Boundary terms in a cluster bound for the Hubbard model on the staggered dimer ladder at n = 7/8

Spin-½ electrons move on an infinite one-dimensional lattice with sites A, B, C and D in each cell. Each cell's bonds, with the far end's cell offset in brackets, are of three types:
  α (strong legs): A–B, D–C(1), with t = 1
  β (weak legs): C–D, B–A(1), with t = 0.8
  γ (rungs): A–C, B–D, with t = 1
Each site has three bonds.

  H = −Σ_bonds t T_ij + Σ_sites U d_i,

with T_ij = Σ_σ (c†_iσ c_jσ + h.c.), n_i = n_i↑ + n_i↓ and d_i = n_i↑ n_i↓. Here U = 16. There are n = 7/8 electrons per site, or 7/2 per cell, and e is the ground-state energy per site.

Take the cluster A0 B0 C0 D0 A1 C1, with sites numbered 1 to 6 in that order. Sites are named by position, so B1 is site B of cell 1. Which equalities between the means of equivalent operators raise its lower bound on e most, starting from equal weights?

Bounds are rounded outwards (lower ones down, upper ones up). Gaps and percentages come from the printed numbers.

Averaging a ground state over the lattice's symmetries keeps its energy and gives equivalent terms equal means. All sites are equivalent. So if a cluster operator h has the same total coefficient, for each type of term, as one cell of H − μ Σ n_i, then 4e − 3.5μ = ⟨h⟩, which is at least the lowest level λ of h over all sectors of particle number and Sᶻ. Each bound has its own best μ, and a cluster's means refer to a mixture of the lowest states of h with the right density. The cluster has the bonds α 12 46, β 25 34, γ 13 24 56. Equal weights give
  h = −(T_12 + T_46) − 0.8(T_25 + T_34) − (2/3)(T_13 + T_24 + T_56) + (32/3)(d_1 + d_2 + d_3 + d_4 + d_5 + d_6) − μ[(2/3)(n_1 + n_2 + n_3 + n_4 + n_5 + n_6)],
and e ≥ −0.5346 at μ ≈ 1.95. The largest sector has 400 states. Some of the means that should agree are (uncertified)
  T_13 0.330, T_24 0.245;
  n_1 0.880, n_2 0.862, n_3 0.882.

Upper bounds come from trial states. Uncorrelated sites, filled at random so as to minimize just the on-site terms, have energy 0. A Hartree–Fock state in a doubled cell (local spins up to 0.49, a net spin of 0.20 per site, densities that differ by up to 0.24 on equivalent sites) gives e ≤ −0.3428. Matrix-product states of bond dimension 16, 40 and 100 give e ≤ −0.4152, −0.4296 and −0.4359. A gap is the distance from a lower bound to −0.4359, relative to the energy 0.4359 gained over the uncorrelated sites.

If operators F and G are equivalent in the lattice, a multiple of F − G may be added to h, and the best one forces ⟨F⟩ = ⟨G⟩. Below, operators are averaged over the permutations generated by (1 6)(2 4)(3 5). We write S_i for the spin at i, X_ij = Σ_σ (c†_iσ c_jσ + h.c.) n_i,−σ, Y_ij = Σ_σ (c†_iσ c_jσ + h.c.)(n_i,−σ − n_j,−σ)², S_ij = ½ c†_i σ c_j + h.c. (σ being the Pauli matrices) and R_kij = c†_k↑ c†_k↓ (c_i↓ c_j↑ + c_j↓ c_i↑) + h.c. For the five types of operator whose means disagree most, among simple ones on up to three orbitals, imposing just the most violated relation gives
  T_23 − T_14, with mean 0.102: e ≥ −0.5344;
  n_2 T_45 − n_3 T_14, with mean 0.101: e ≥ −0.5344;
  n_2 T_56 − n_3 T_24, with mean 0.092: e ≥ −0.5339;
  n_1 T_23 − n_2 T_14, with mean 0.089: e ≥ −0.5344;
  T_13 − T_24, with mean 0.085: e ≥ −0.5339.
Each step below makes such trials and keeps the best, reoptimizing all coefficients. An arrow is a translation, and ~ another symmetry.
step | F | G | their sites | ⟨F⟩, ⟨G⟩ before | both after | lower bound | its rise as a share of the starting gap
1 | n_2 T_56 | n_3 T_24 | B0 A1 C1 ~ C0 B0 D0 | 0.321, 0.229 | 0.287 | −0.5339 | 0.7%
2 | n_1 n_3 | n_2 n_4 | A0 C0 ~ B0 D0 | 0.768, 0.703 | 0.747 | −0.5318 | 2.1%
3 | S_2·S_45 | S_3·S_14 | B0 D0 A1 ~ C0 A0 D0 | −0.035, −0.082 | −0.062 | −0.5308 | 1.0%
4 | S_1·S_34 | S_2·S_34 | A0 C0 D0 ~ B0 C0 D0 | 0.039, −0.011 | 0.017 | −0.5284 | 2.4%
5 | S_3·S_12 | S_2·S_46 | C0 A0 B0 ~ B0 D0 C1 | 0.036, −0.014 | 0.002 | −0.5260 | 2.4%
6 | X_25 | X_34 | B0 A1 ~ C0 D0 | 0.193, 0.140 | 0.167 | −0.5240 | 2.0%
7 | n_1 S_2·S_4 | n_2 S_1·S_3 | A0 B0 D0 ~ B0 A0 C0 | −0.047, −0.090 | −0.063 | −0.5227 | 1.3%
8 | Y_24 | Y_13 | B0 D0 ~ A0 C0 | 0.147, 0.114 | 0.130 | −0.5213 | 1.4%
9 | X_21 | X_12 | B0 A0 ~ A0 B0 | 0.239, 0.190 | 0.215 | −0.5194 | 1.9%
10 | T_13 | T_24 | A0 C0 ~ B0 D0 | 0.325, 0.315 | 0.322 | −0.5186 | 0.8%
11 | S_1·S_24 | S_2·S_13 | A0 B0 D0 ~ B0 A0 C0 | −0.046, −0.060 | −0.051 | −0.5184 | 0.2%
12 | X_24 | X_31 | B0 D0 ~ C0 A0 | 0.074, 0.065 | 0.074 | −0.5180 | 0.4%
13 | X_31 | X_13 | C0 A0 ~ A0 C0 | 0.074, 0.065 | 0.070 | −0.5173 | 0.7%
14 | X_32 | X_26 | C0 B0 ~ B0 C1 | 0.034, 0.016 | 0.025 | −0.5162 | 1.1%
15 | R_246 | R_312 | B0 D0 C1 ~ C0 A0 B0 | 0.009, −0.001 | 0.005 | −0.5155 | 0.7%

At step 4 the largest mismatch, 0.082 between T_23 and T_14, would have gained 0.0008, against 0.0024 for the one kept. Steps 1, 2, 3, 4, 5, 6, 7, 8, 9, 11, 12, 13, 14 and 15 bring in operators that h did not contain. Rounded to three decimals, the final certificate, at μ = 1.87, adds to h
  −0.066(n_2 T_56 − n_3 T_24) + 0.81(n_1 n_3 − n_2 n_4) + 0.275(S_2·S_45 − S_3·S_14) + 0.606(S_1·S_34 − S_2·S_34) + 0.537(S_3·S_12 − S_2·S_46) + 0.441(X_25 − X_34) + 0.327(n_1 S_2·S_4 − n_2 S_1·S_3) − 0.699(Y_24 − Y_13) + 0.271(X_21 − X_12) + 0.695(T_13 − T_24) + 0.024(S_1·S_24 − S_2·S_13) + 2.628(X_24 − X_31) + 1.203(X_31 − X_13) + 0.653(X_32 − X_26) + 0.511(R_246 − R_312).
With 0, 1, 2, … electrons the lowest levels are about 0.00, −3.47, −5.92, −7.36, −8.53, −8.607, −8.607, −1.78, 5.79, 14.79, 24.74, 36.83, 49.04. The proved minimum gives e ≥ [−8.6072 + 1.87 × 3.5]/4 ≥ −0.5156. A separate certificate, not shown, has less rounded coefficients, and its own minimum over all particle numbers gives −0.5155.

Optimizing the weights of H's terms imposes 5 relations and gives −0.5168. Whole families, with P_ij = c†_i↑ c†_i↓ c_j↓ c_j↑ + h.c., add to that:
family | more relations | lower bound | share of that gap closed
+ X_ij | 6 | −0.4968 | 25%
+ n_i d_j | 6 | −0.5052 | 14%
+ S_k·S_ij | 6 | −0.5062 | 13%
+ n_k S_i·S_j | 6 | −0.5113 | 6.8%
+ n_k T_ij | 6 | −0.5149 | 2.3%
+ n_k n_i n_j | 2 | −0.5153 | 1.9%
+ n_i n_j | 2 | −0.5154 | 1.7%
+ S_i·S_j | 2 | −0.5158 | 1.2%
+ Y_ij | 2 | −0.5159 | 1.1%
+ d_k S_i·S_j | 6 | −0.5160 | 1.0%
+ d_k T_ij | 6 | −0.5162 | 0.7%
+ P_ij | 2 | −0.5165 | 0.4%
+ R_kij | 6 | −0.5166 | 0.2%
+ the families on up to two orbitals together | 23 | −0.4930 | 29%
+ the families on up to three orbitals together | 61 | −0.4842 | 40%
The first eight families' largest mismatches at the optimized weights are X_34 0.204 against X_25 0.149; n_3 d_4 0.006 against n_2 d_5 0.002; S_3·S_12 0.039 against S_2·S_46 −0.011; n_2 S_4·S_5 0.051 against n_3 S_1·S_4 0.026; n_3 T_14 −0.047 against n_2 T_45 −0.062; n_1 n_2 n_4 0.613 against n_1 n_2 n_3 0.608; n_2 n_4 0.749 against n_1 n_3 0.745; S_1·S_3 −0.041 against S_2·S_4 −0.069.
The families T_ij and d_i d_j, with three relations in all, gain next to nothing alone and have no row. The last row took 3 s from a warm start, and the 15 chosen relations reach 38% of its gain over their starting point.

The gap 0.0483 of the best bound splits among the terms of H by the difference of their uncertified means:
term | coefficient per site | mean in the bound | in the best trial state | part of the gap
d_i | 16 | 0.0107 | 0.0092 | −0.024
T_ij on α bonds | −0.5 | 0.5699 | 0.4806 | 0.045
T_ij on β bonds | −0.4 | 0.5059 | 0.3678 | 0.055
T_ij on γ bonds | −0.5 | 0.3367 | 0.3921 | −0.028

Result: −0.4842 ≤ e ≤ −0.4359, a gap of 11%. The lower bound comes from adding the families on up to three orbitals together, by a separate certificate that is not shown. The best mean-field energy found, −0.3428, is too high by 0.0931 to 0.1414.